# Finding the square that refutes an approximate density matrix: one C–H σ bond and one C–N π bond of the molecule C=NOO with its H5–C–N–O3 dihedral at 125°

The molecule CH₃NO₂ (SMILES C=NOO, with its heavy atoms numbered from the left), turned about its C–N bond so that the dihedral H5–C–N–O3 is 125° (from 180°). Bond lengths in Å: C–N 1.26; C–H5 1.08. We keep 4 electrons in 4 localized RHF/6-31G* orbitals, and freeze the other 28. Filled in the mean field: 1 = σ(C–H5), 2 = π(C–N). Empty: 3 = π*(C–N), 4 = σ*(C–H5).

H = Σ h_pq E_pq + ½ Σ (pq|rs) (E_pq E_rs − δ_qr E_ps), where E_pq = a†_p↑ a_q↑ + a†_p↓ a_q↓. It is defined by these rounded integrals, in millihartree, with h_pq = h_qp and (pq|rs) = (qp|rs) = (rs|pq). Any others are zero.
h11 = −2167, h22 = −1725, h33 = −1420, h44 = −1242, h12 = 62, h13 = 20, h14 = −147, h23 = −130, h24 = 10, h34 = −58
(11|11) = 706, (11|22) = 380, (11|33) = 407, (11|44) = 647, (22|22) = 513, (22|33) = 506, (22|44) = 375, (33|33) = 526, (33|44) = 400, (44|44) = 645
(12|12) = 17, (13|13) = 26, (14|14) = 157, (23|23) = 152, (24|24) = 11, (34|34) = 18
(11|12) = −7, (11|13) = −13, (11|14) = 11, (11|23) = 98, (11|24) = −1, (11|34) = −5, (22|12) = −6, (22|13) = −4, (22|14) = 74, (22|23) = −45, (22|24) = −4, (22|34) = −8, (33|12) = −4, (33|13) = −5, (33|14) = 87, (33|23) = −29, (33|24) = −2, (33|34) = −9, (44|12) = −5, (44|13) = −10, (44|14) = −12, (44|23) = 91, (44|24) = −2, (44|34) = −6
(12|13) = 20, (12|14) = 4, (12|24) = 12, (12|34) = 15, (13|14) = 4, (13|23) = −3, (13|24) = 14, (13|34) = 19, (14|23) = 32, (14|24) = 1, (23|24) = −3, (24|34) = 13

Proved bounds are rounded outwards. Means, estimates and other approximate numbers below are rounded one at a time, so a list of them can miss its exact total in the last digit, and one that shows as zero may just be small.

Several common approximations to the lowest energy E of 4 electrons aren't the energy of any state, so they can fall below E. When one does, its one- and two-electron density matrices must give a negative mean to some operator that is really nonnegative. The aim is to find a simple one, a square |A|² = A†A, since the same squares are what a rigorous lower bound would need.

## A trial state

H is small enough to diagonalize numerically, so we use the ground state and its energy to choose a short trial state, allowing up to six configurations and 20 determinants in all. For an upper bound, mix these configurations, where |20↑↓⟩ means a†_1↑ a†_1↓ a†_3↑ a†_4↓ acting on the vacuum, and so on:
φ1 = |2200⟩
φ2 = |2020⟩
φ3 = |0202⟩
φ4 = |↑↓↑↓⟩ − |↑↓↓↑⟩ − |↓↑↑↓⟩ + |↓↑↓↑⟩
φ5 = |20↑↓⟩ − |20↓↑⟩
φ6 = |0220⟩
The determinant |2200⟩ has the energy −2·2167 − 2·1725 + 706 + 513 + 4·380 − 2·17 = −5079. By the Slater–Condon rules, the lower triangle of ⟨φi|H + 5079|φj⟩ is
φ1: 0
φ2: 152, 713
φ3: 157, 0, 1781
φ4: −92, −4, −4, 4408
φ5: −6, −162, 0, 188, 2264
φ6: 26, 17, 18, 32, 0, 1548
Take ψ = 100 φ1 − 20 φ2 − 9 φ3 + 2 φ4 − φ5 − φ6. Then ⟨ψ|H + 5079|ψ⟩ = −486387 and ⟨ψ|ψ⟩ = 10500, so E ≤ −5079 − 486387/10500 ≤ −5125.3.

## Three approximations

For each excited configuration φk, let v be its matrix element with φ1, d its diagonal element in the matrix above, and s = ⟨φk|φk⟩. Second-order (Epstein–Nesbet) perturbation theory gives it the amplitude −v/d and lowers the energy by v²/d. Treating the excitations as independent solves each 2 × 2 problem with φ1 exactly, which lowers the energy by √((d/2s)² + v²/s) − d/2s. The coupled electron pair approximation CEPA(0) keeps the couplings between the excitations, and solves Σ_l K_kl t_l = −v_k, with K the excited configurations' block of the matrix above. Each excitation then lowers the energy by −v t. We confine all three methods to these configurations, which we picked from the single and double excitations of φ1 in the ground state.

| configuration | v | d | s | second order | independent | CEPA(0) t | −v t |
| --- | --- | --- | --- | --- | --- | --- | --- |
| φ2 | 152 | 713 | 1 | 32.40 | 31.05 | −0.21605 | 32.84 |
| φ3 | 157 | 1781 | 1 | 13.84 | 13.73 | −0.08796 | 13.81 |
| φ4 | −92 | 4408 | 4 | 1.92 | 1.92 | 0.0213 | 1.96 |
| φ5 | −6 | 2264 | 2 | 0.02 | 0.02 | −0.015 | −0.09 |
| φ6 | 26 | 1548 | 1 | 0.44 | 0.44 | −0.014 | 0.36 |

The energies are about −5127.6 from second-order perturbation theory, −5126.2 from independent excitations and −5127.9 from CEPA(0). Diagonalizing gives E ≈ −5126.9 (computed, not proved), so two of them are too low. Consider second-order perturbation theory.

## Its density matrices

For u = φ1 + t φk, and E₁ the energy of φ1, ⟨u|H − E₁|u⟩ is 2tv + t²d, which is −v²/d at t = −v/d. So the method's energy is Σ w ⟨u|H|u⟩ for these unnormalized vectors u and weights w, with the amplitudes rounded:
u1 = φ1 − 0.213 φ2, with w = 1
u2 = φ1 − 0.088 φ3, with w = 1
u3 = φ1 + 0.021 φ4, with w = 1
u4 = φ1 + 0.003 φ5, with w = 1
u5 = φ1 − 0.017 φ6, with w = 1
u6 = φ1, with w = −4.055184
The last weight makes Σ w ⟨u|u⟩ = 1. With these rounded amplitudes, taking the means of all one- and two-electron operators by the same rule gives the energy −5127.6 and the occupations (1.982, 1.907, 0.093, 0.017), after rounding. Only φ1 has a negative weight. So a square can be negative only if it is smaller on the other vectors, taken together, than on φ1, for their lengths.

## The search

Let P_pp = a_p↓ a_p↑ and P_pq = a_q↓ a_p↑ + a_p↓ a_q↑ remove singlet pairs, let R_pq = (√2 a_q↑ a_p↑, a_q↓ a_p↑ + a_q↑ a_p↓, √2 a_q↓ a_p↓) remove a triplet pair, and let S_pq = ½ a_p† σ a_q, with σ the Pauli matrices. Write P12 for P_pq with p = 1 and q = 2, and so on, and sum a vector's square over its components. Squares of the P and R make up the D condition, those of their adjoints the Q condition, and those of the E and S the G condition. In each of the six types P, R, P†, R†, E and S, start from an operator A that annihilates φ1, and an operator B that takes φ1, or another configuration, to the same place as A takes an excited configuration. The mean of |A + cB|² is least at c = −⟨A†B⟩/⟨B†B⟩, where it is ⟨A†A⟩ − ⟨A†B⟩²/⟨B†B⟩. To find such pairs, compute these means for every A that annihilates φ1 and every B of its type that doesn't, apart from the E_pp and S_pp.

Of the 20 pairs with |⟨A†B⟩| > 0.02 and ⟨B†B⟩ > 0.1, the table has the eight with the largest ⟨A†B⟩²/⟨B†B⟩, taking at most two of each type.

| A | B | ⟨A†A⟩ | ⟨A†B⟩ | ⟨B†B⟩ | least mean |
| --- | --- | --- | --- | --- | --- |
| P33 | P22 | 0.04566 | −0.21300 | 0.95285 | −0.0020 |
| P44 | P11 | 0.0077 | −0.0880 | 0.9902 | −0.0001 |
| P11† | P44† | 0.0080 | −0.0880 | 0.9905 | 0.0002 |
| P22† | P33† | 0.0454 | −0.2130 | 0.9526 | −0.0022 |
| E14 | E41 | 0.01637 | −0.17600 | 1.98127 | 0.0007 |
| E23 | E32 | 0.0916 | −0.4260 | 1.9060 | −0.0036 |
| S14 | S41 | 0.0123 | 0.1320 | 1.4860 | 0.0006 |
| S23 | S32 | 0.0687 | 0.3195 | 1.4295 | −0.0027 |

An operator can take part in several excitations, and then it needs a partner for each. So in each type, take up to ten operators from the leading pairs, and try every set of two to four of them that has an A and a B and is connected by means above 0.02 in size. The best set is the one whose matrix of means ⟨X†Y⟩ has the lowest eigenvalue, after a penalty for each extra operator. Of the 36 sets tried, here is the best in each type, unless it has only two operators, with the lower triangle of its matrix of means.

For moving an electron:
E14: 0.0164
E23: 0.0000, 0.0916
E32: −0.0420, −0.4260, 1.9060
E41: −0.1760, −0.0420, 0.0000, 1.9813
Before rounding, its lowest eigenvalue is about −0.0150.

For moving an electron with a spin matrix:
S14: 0.0123
S23: 0.0000, 0.0687
S32: 0.0315, 0.3195, 1.4295
S41: 0.1320, 0.0315, 0.0000, 1.4860
Before rounding, its lowest eigenvalue is about −0.0113.

## A negative square

Among the best sets of each type, the most negative eigenvalue is about −0.0150, and comes from moving an electron. Rounding its eigenvector gives the square
|0.87 E14 + E23 + 0.24 E32 + 0.1 E41|²
Its matrix elements ⟨u|·|u⟩ in u1, u2, u3, u4, u5 and u6 are about 0.022365, 0.117191, 0.110870, 0.135218, 0.135200 and 0.135200. With their weights these add up to about −0.02742, and exact arithmetic confirms that the sum is negative. In ψ, which is a real state, the same square has the mean 0.00340.

## Result

So it is proved that no state, pure or mixed, has these density matrices: they break the G condition. The lowest eigenvalues of the whole D, Q and G matrices, in these operators, are about −0.0033, −0.0049 and −0.0151. Imposing all three conditions and minimizing gives a lower bound of about −5128.7 (computed, not proved), which is 1.1 below the approximate energy. So these squares rule out the method's density matrices, but this bound doesn't rule out its energy.

# The same method for one C–H σ bond and one C–N π bond of the molecule C=NOO with its H5–C–N–O3 dihedral at 100°

The molecule CH₃NO₂ (SMILES C=NOO, with its heavy atoms numbered from the left), turned about its C–N bond so that the dihedral H5–C–N–O3 is 100° (from 180°). Bond lengths in Å: C–N 1.26; C–H5 1.07. We keep 4 electrons in 4 localized RHF/6-31G* orbitals, and freeze the other 28. Filled in the mean field: 1 = σ(C–H5), 2 = π(C–N). Empty: 3 = π*(C–N), 4 = σ*(C–H5).

H = Σ h_pq E_pq + ½ Σ (pq|rs) (E_pq E_rs − δ_qr E_ps), where E_pq = a†_p↑ a_q↑ + a†_p↓ a_q↓. It is defined by these rounded integrals, in millihartree, with h_pq = h_qp and (pq|rs) = (qp|rs) = (rs|pq). Any others are zero.
h11 = −2152, h22 = −1705, h33 = −1457, h44 = −1231, h12 = 89, h13 = 25, h14 = −142, h23 = −120, h24 = 16, h34 = −76
(11|11) = 707, (11|22) = 371, (11|33) = 416, (11|44) = 646, (22|22) = 519, (22|33) = 503, (22|44) = 367, (33|33) = 522, (33|44) = 409, (44|44) = 642
(12|12) = 16, (13|13) = 28, (14|14) = 157, (23|23) = 150, (24|24) = 10, (34|34) = 19
(11|12) = −8, (11|13) = −16, (11|14) = 12, (11|23) = 98, (11|24) = −6, (11|34) = −4, (22|12) = −10, (22|13) = −5, (22|14) = 70, (22|23) = −57, (22|24) = −2, (22|34) = −12, (33|12) = −7, (33|13) = −7, (33|14) = 89, (33|23) = −15, (33|34) = −12, (44|12) = −6, (44|13) = −12, (44|14) = −11, (44|23) = 90, (44|24) = −6, (44|34) = −4
(12|13) = 20, (12|14) = 3, (12|23) = −1, (12|24) = 10, (12|34) = 14, (13|14) = 6, (13|23) = −5, (13|24) = 13, (13|34) = 20, (14|23) = 32, (14|24) = 2, (23|24) = −7, (23|34) = 2, (24|34) = 12

Several common approximations to the lowest energy E of 4 electrons aren't the energy of any state, so they can fall below E.

## A trial state

H is small enough to diagonalize numerically, so we use the ground state and its energy to choose a short trial state, allowing up to six configurations and 20 determinants in all. For an upper bound, mix these configurations, where |20↑↓⟩ means a†_1↑ a†_1↓ a†_3↑ a†_4↓ acting on the vacuum, and so on:
φ1 = |2200⟩
φ2 = |2020⟩
φ3 = |0202⟩
φ4 = |↑↓↑↓⟩ − |↑↓↓↑⟩ − |↓↑↑↓⟩ + |↓↑↓↑⟩
φ5 = |20↑↓⟩ − |20↓↑⟩
φ6 = |↑↓20⟩ − |↓↑20⟩
The determinant |2200⟩ has the energy −2·2152 − 2·1705 + 707 + 519 + 4·371 − 2·16 = −5036. By the Slater–Condon rules, the lower triangle of ⟨φi|H + 5036|φj⟩ is
φ1: 0
φ2: 150, 655
φ3: 157, 0, 1773
φ4: −90, −8, −8, 4262
φ5: −14, −204, 0, 278, 2236
φ6: 10, 144, 0, −414, 30, 1668
Take ψ = 100 φ1 − 22 φ2 − 9 φ3 + 2 φ4 − 2 φ5 + 2 φ6. Then ⟨ψ|H + 5036|ψ⟩ = −511111 and ⟨ψ|ψ⟩ = 10597, so E ≤ −5036 − 511111/10597 ≤ −5084.2.

## Three approximations

| configuration | v | d | s | second order | independent | CEPA(0) t | −v t |
| --- | --- | --- | --- | --- | --- | --- | --- |
| φ2 | 150 | 655 | 1 | 34.35 | 32.72 | −0.23916 | 35.87 |
| φ3 | 157 | 1773 | 1 | 13.90 | 13.80 | −0.08844 | 13.89 |
| φ4 | −90 | 4262 | 4 | 1.90 | 1.90 | 0.0238 | 2.14 |
| φ5 | −14 | 2236 | 2 | 0.09 | 0.09 | −0.0188 | −0.26 |
| φ6 | 10 | 1668 | 2 | 0.06 | 0.06 | 0.021 | −0.21 |

The energies are about −5086.3 from second-order perturbation theory, −5084.6 from independent excitations and −5087.4 from CEPA(0). Diagonalizing gives E ≈ −5087.0 (computed, not proved), so one of them is too low. Consider CEPA(0).

## Its density matrices

The linear equations make ⟨u|H − E₁|u⟩ stationary, for u = φ1 + Σ t φ and E₁ the energy of φ1, and its value is then Σ v t. So the method's energy is Σ w ⟨u|H|u⟩ for these unnormalized vectors u and weights w, with the amplitudes rounded:
u1 = φ1 − 0.239 φ2 − 0.088 φ3 + 0.024 φ4 − 0.019 φ5 + 0.021 φ6, with w = 1
u2 = φ1, with w = −0.068773
With these rounded amplitudes, taking the means of all one- and two-electron operators by the same rule gives the energy −5087.4 and the occupations (1.981, 1.881, 0.119, 0.019), after rounding. Only φ1 has a negative weight. So a square can be negative only if it is smaller on u1 than on φ1, for their lengths.

## The search

Of the 30 pairs with |⟨A†B⟩| > 0.02 and ⟨B†B⟩ > 0.1, the table has the eight with the largest ⟨A†B⟩²/⟨B†B⟩, taking at most two of each type.

| A | B | ⟨A†A⟩ | ⟨A†B⟩ | ⟨B†B⟩ | least mean |
| --- | --- | --- | --- | --- | --- |
| P33 | P22 | 0.0580 | −0.2390 | 0.9390 | −0.0028 |
| P44 | P11 | 0.0077 | −0.0880 | 0.9891 | −0.0001 |
| P11† | P44† | 0.0077 | −0.0880 | 0.9892 | −0.0001 |
| P22† | P33† | 0.0578 | −0.2390 | 0.9390 | −0.0030 |
| E14 | E41 | 0.0166 | −0.1760 | 1.9795 | 0.0010 |
| E23 | E32 | 0.1170 | −0.4780 | 1.8791 | −0.0046 |
| S14 | S41 | 0.01248 | 0.13200 | 1.48459 | 0.0007 |
| S23 | S32 | 0.08775 | 0.35850 | 1.40932 | −0.0034 |

Of the 134 sets tried, here is the best in each type, unless it has only two operators, with the lower triangle of its matrix of means.

For removing a singlet pair:
P33: 0.0580
P22: −0.2390, 0.9390
P12: −0.0420, 0.0000, 1.8688
Before rounding, its lowest eigenvalue is about −0.0035.

## A negative square

Among the best sets of each type, the most negative eigenvalue is about −0.0043, and comes from moving an electron. Rounding its eigenvector gives the square
|E23 + 0.25 E32|²
Its matrix elements ⟨u|·|u⟩ in u1 and u2 are about 0.00404 and 0.12500. With their weights these add up to about −0.00456, and exact arithmetic confirms that the sum is negative. In ψ, which is a real state, the same square has the mean 0.00497.

## Result

So it is proved that no state, pure or mixed, has these density matrices: they break the G condition. The lowest eigenvalues of the whole D, Q and G matrices, in these operators, are about −0.0037, −0.0037 and −0.0070. Imposing all three conditions and minimizing gives a lower bound of about −5088.9 (computed, not proved), which is 1.5 below the approximate energy. So these squares rule out the method's density matrices, but this bound doesn't rule out its energy.